A particle in a polyiamond of 22 triangles

·· ▲A ▼B ▲C ▼D ▲E ·· ··
·· ▼F ▲G ▼H ▲I ▼J ▲K ▼L
▼M ▲N ▼O ▲P ▼Q ▲R ▼S ▲T
·· ▼U ·· ▼V ·· ·· ·· ··

These equilateral triangles of side 1 are joined along their common edges. Bound the lowest eigenvalue λ₁ of the continuum −∇² with hard walls. Is the uncorrected Crouzeix–Raviart level a lower bound?

Bounds are rounded outwards (lower ones down, upper ones up), and the tabulated levels μ are rounded down. Gaps and percentages come from the printed numbers.

The area is 11√3/2, so Faber–Krahn gives λ₁ ≥ 1.907. Along the three lattice directions, chord lengths ℓ are at most (4, 4, 3) in G, H and O; (4, 3, 3) in C, D, I, J, P and Q; (3, 3, 3) in E. Each chord costs at least π²/ℓ², |∇ψ|² is 2/3 of the three squared derivatives' sum, and no triangle, listed or not, has a smaller Σ1/ℓ² than the first, so λ₁ ≥ (2π²/3)(1/16 + 1/16 + 1/9) ≥ 1.553.

Crouzeix–Raviart functions are linear on each triangle and match only at edge midpoints. Their lowest level μ obeys μu = 16u − 4s, where s sums u over the other edges of an edge's two triangles. By Collatz–Wielandt, the largest s/u for any positive u on the 25 inner edges bounds μ from below:

edge | u | s | s/u ≤
AB | 17 | 20 + 37 = 57 | 3.353
AF | 20 | 17 + 51 = 68 | 3.400
BC | 37 | 17 + 39 + 72 = 128 | 3.460
CD | 39 | 37 + 72 + 25 = 134 | 3.436
CH | 72 | 37 + 39 + 83 + 92 = 251 | 3.487
DE | 25 | 39 + 46 = 85 | 3.400
EJ | 46 | 25 + 80 + 55 = 160 | 3.479
FG | 51 | 20 + 83 + 74 = 177 | 3.471
GH | 83 | 72 + 51 + 74 + 92 = 289 | 3.482
GO | 74 | 51 + 83 + 54 + 70 = 258 | 3.487
HI | 92 | 72 + 83 + 80 + 86 = 321 | 3.490
IJ | 80 | 46 + 92 + 86 + 55 = 279 | 3.488
IQ | 86 | 92 + 80 + 73 + 55 = 300 | 3.489
JK | 55 | 46 + 80 + 27 + 39 = 192 | 3.491
KL | 27 | 55 + 39 = 94 | 3.482
KS | 39 | 55 + 27 + 33 + 21 = 136 | 3.488
MN | 22 | 54 + 22 = 76 | 3.455
NO | 54 | 74 + 22 + 22 + 70 = 188 | 3.482
NU | 22 | 22 + 54 = 76 | 3.455
OP | 70 | 74 + 54 + 73 + 41 = 242 | 3.458
PQ | 73 | 86 + 70 + 41 + 55 = 252 | 3.453
PV | 41 | 70 + 73 = 143 | 3.488
QR | 55 | 86 + 73 + 33 = 192 | 3.491
RS | 33 | 39 + 55 + 21 = 115 | 3.485
ST | 21 | 39 + 33 = 72 | 3.429

So μ ≥ 16 − 4×192/55 = 112/55, from JK and QR. Liu's bound 1/λ₁ ≤ 1/μ + (0.1893h)² allows for what such functions miss on triangles of side h. With h = 1 it gives λ₁ ≥ 1.897. From above, take a continuous piecewise linear ψ with these values on the lattice with h = 1/2, where dots lie on the wall:

         ·   ·   ·   ·   ·
       ·   5   8   9   7   ·
     ·   5  12  16  16  10   ·   ·   ·
       ·   9  17  20  17  10   3   ·
 ·   ·   ·  11  17  18  14   7   ·
   ·   1   5  10  12  10   7   3   ·
     ·   1   ·   4   ·   ·   ·   ·   ·
       ·   ·   ·   ·
         ·       ·

With Σψ² = 3592 and Σψψ′ = 9082 over neighbouring pairs, λ₁ ≤ 32(10776 − 9082)/(10776 + 9082) ≤ 2.730. On finer meshes, the same two methods give:

h | edges | μ | lower | upper | gap/upper | time
1/2 | 116 | 2.355 | 2.306 | 2.722 | 15% | 8 ms
1/4 | 496 | 2.4488 | 2.435 | 2.577 | 5.5% | 20 ms
1/8 | 2048 | 2.4832 | 2.4797 | 2.5300 | 2.0% | 40 ms
1/16 | 8320 | 2.49618 | 2.4953 | 2.5141 | 0.75% | 0.3 s (also bounding λ₂ to λ₅)

Given λ₂ ≥ 5.53 from the last mesh, Lehmann–Goerisch with 2137 quartic functions narrows this to 2.504589 ≤ λ₁ ≤ 2.504660.

At h = 1, μ ≈ 2.089. With λ₁ ≈ 2.5046, and from h = 1 to 1/16, μ/λ₁ − 1 is −17%, −6.0%, −2.2%, −0.85% and −0.34%. So μ isn't seen to exceed λ₁ on these meshes, though only Liu's term guarantees a bound. That term accounts for 25% of the slack at h = 1/2 and 9.5% at 1/16.